Barta's rule for hard-core bosons on the complete graph of five sites

The bonds ⟨ij⟩ are 1–2, 1–3, 1–4, 1–5, 2–3, 2–4, 2–5, 3–4, 3–5, 4–5. N bosons, at most one to a site, have H = Σ [V nᵢnⱼ + t(bᵢ†bⱼ + bⱼ†bᵢ)]. Does Barta's rule, that E₀ ≥ min Hψ/ψ for positive ψ, apply to the lowest level E₀ of the sector named? Enclose that level.
  (a) N = 2; t = 1; V = −2; even under the site swap (1 2)(3 4) and even under the site swap (1 3)(2 4)
  (b) N = 2; t = 3; V = −4; even under the site swap (1 2)(3 4) and even under the site swap (1 3)(2 4)
  (c) N = 2; t = 1; V = 4; even under the site swap (1 2)(3 4) and even under the site swap (1 3)(2 4)
  (d) N = 2; t = 3; V = −1; even under the site swap (1 2)(3 4) and even under the site swap (1 3)(2 4)

(a) The amplitudes (with their weights) are ψ₁ on 11000 (2), ψ₂ on 10100 (2), ψ₃ on 10010 (2), ψ₄ on 10001 (4). The weight w counts the configurations that share an amplitude, up to a sign. H is symmetric for the squared norm Σ wψ², and ⟨H⟩ = Σ wψ(Hψ)/Σ wψ². Now
  (Hψ)₁ = −2ψ₁ + 2ψ₂ + 2ψ₃ + 2ψ₄
  (Hψ)₂ = 2ψ₁ − 2ψ₂ + 2ψ₃ + 2ψ₄
  (Hψ)₃ = 2ψ₁ + 2ψ₂ − 2ψ₃ + 2ψ₄
  (Hψ)₄ = ψ₁ + ψ₂ + ψ₃ + ψ₄
The rule needs every off-diagonal element of H to be negative or zero. Around ψ₂ → ψ₁ → ψ₃ → ψ₂ the elements are 2, 2, 2. An odd number are positive, and changing the signs of amplitudes keeps the elements' product. So they cannot all be made negative, and the rule does not apply.

For an upper bound, ψ = (1, −1, 0, 0) has Hψ = (−4, 4, 0, 0) and ⟨H⟩ = (−8 − 8)/(2 + 2) = −4. Yet (1, 1, 1, 1) goes to (4, 4, 4, 4), from which the rule would give the false E₀ ≥ 4.

Making every off-diagonal element negative can only lower E₀, as replacing ψ by |ψ| shows, and then the rule holds. That matrix maps (5, 5, 5, 2) to (−34, −34, −34, −13), so E₀ ≥ −34/5 = −6.8. Completing squares keeps the signs:
  ⟨ψ|H + 4|ψ⟩ = 4(ψ₁ + ψ₂ + ψ₃ + ψ₄)² + 16ψ₄² ≥ 0,
so E₀ ≥ −4. The bounds meet, so E₀ = −4.

(b) Now
  (Hψ)₁ = −4ψ₁ + 6ψ₂ + 6ψ₃ + 6ψ₄
  (Hψ)₂ = 6ψ₁ − 4ψ₂ + 6ψ₃ + 6ψ₄
  (Hψ)₃ = 6ψ₁ + 6ψ₂ − 4ψ₃ + 6ψ₄
  (Hψ)₄ = 3ψ₁ + 3ψ₂ + 3ψ₃ + 5ψ₄
Around ψ₂ → ψ₁ → ψ₃ → ψ₂ the elements are 6, 6, 6, so again the rule does not apply.

For an upper bound, ψ = (0, 1, −1, 0) has Hψ = (0, −10, 10, 0) and ⟨H⟩ = (−20 − 20)/(2 + 2) = −10. Yet (1, 1, 1, 1) goes to (14, 14, 14, 14), from which the rule would give the false E₀ ≥ 14.

With its off-diagonal elements made negative, H maps (5, 5, 5, 2) to (−92, −92, −92, −35), so E₀ ≥ −92/5 = −18.4. Better,
  ⟨ψ|H + 10|ψ⟩ = 12(ψ₁ + ψ₂ + ψ₃ + ψ₄)² + 48ψ₄² ≥ 0,
so E₀ ≥ −10. The bounds meet, so E₀ = −10.

(c) Now
  (Hψ)₁ = 4ψ₁ + 2ψ₂ + 2ψ₃ + 2ψ₄
  (Hψ)₂ = 2ψ₁ + 4ψ₂ + 2ψ₃ + 2ψ₄
  (Hψ)₃ = 2ψ₁ + 2ψ₂ + 4ψ₃ + 2ψ₄
  (Hψ)₄ = ψ₁ + ψ₂ + ψ₃ + 7ψ₄
Around ψ₂ → ψ₁ → ψ₃ → ψ₂ the elements are 2, 2, 2, so again the rule does not apply.

For an upper bound, ψ = (0, 1, −1, 0) has Hψ = (0, 2, −2, 0) and ⟨H⟩ = (4 + 4)/(2 + 2) = 2. Yet (1, 1, 1, 1) goes to (10, 10, 10, 10), from which the rule would give the false E₀ ≥ 10.

With its off-diagonal elements made negative, H maps (5, 5, 5, 2) to (−4, −4, −4, −1), so E₀ ≥ −4/5 = −0.8. Better,
  ⟨ψ|H − 2|ψ⟩ = 4(ψ₁ + ψ₂ + ψ₃ + ψ₄)² + 16ψ₄² ≥ 0,
so E₀ ≥ 2. The bounds meet, so E₀ = 2.

(d) Now
  (Hψ)₁ = −ψ₁ + 6ψ₂ + 6ψ₃ + 6ψ₄
  (Hψ)₂ = 6ψ₁ − ψ₂ + 6ψ₃ + 6ψ₄
  (Hψ)₃ = 6ψ₁ + 6ψ₂ − ψ₃ + 6ψ₄
  (Hψ)₄ = 3ψ₁ + 3ψ₂ + 3ψ₃ + 8ψ₄
Around ψ₂ → ψ₁ → ψ₃ → ψ₂ the elements are 6, 6, 6, so again the rule does not apply.

For an upper bound, ψ = (0, 1, −1, 0) has Hψ = (0, −7, 7, 0) and ⟨H⟩ = (−14 − 14)/(2 + 2) = −7. Yet (1, 1, 1, 1) goes to (17, 17, 17, 17), from which the rule would give the false E₀ ≥ 17.

With its off-diagonal elements made negative, H maps (5, 5, 5, 2) to (−77, −77, −77, −29), so E₀ ≥ −77/5 = −15.4. Better,
  ⟨ψ|H + 7|ψ⟩ = 12(ψ₁ + ψ₂ + ψ₃ + ψ₄)² + 48ψ₄² ≥ 0,
so E₀ ≥ −7. The bounds meet, so E₀ = −7.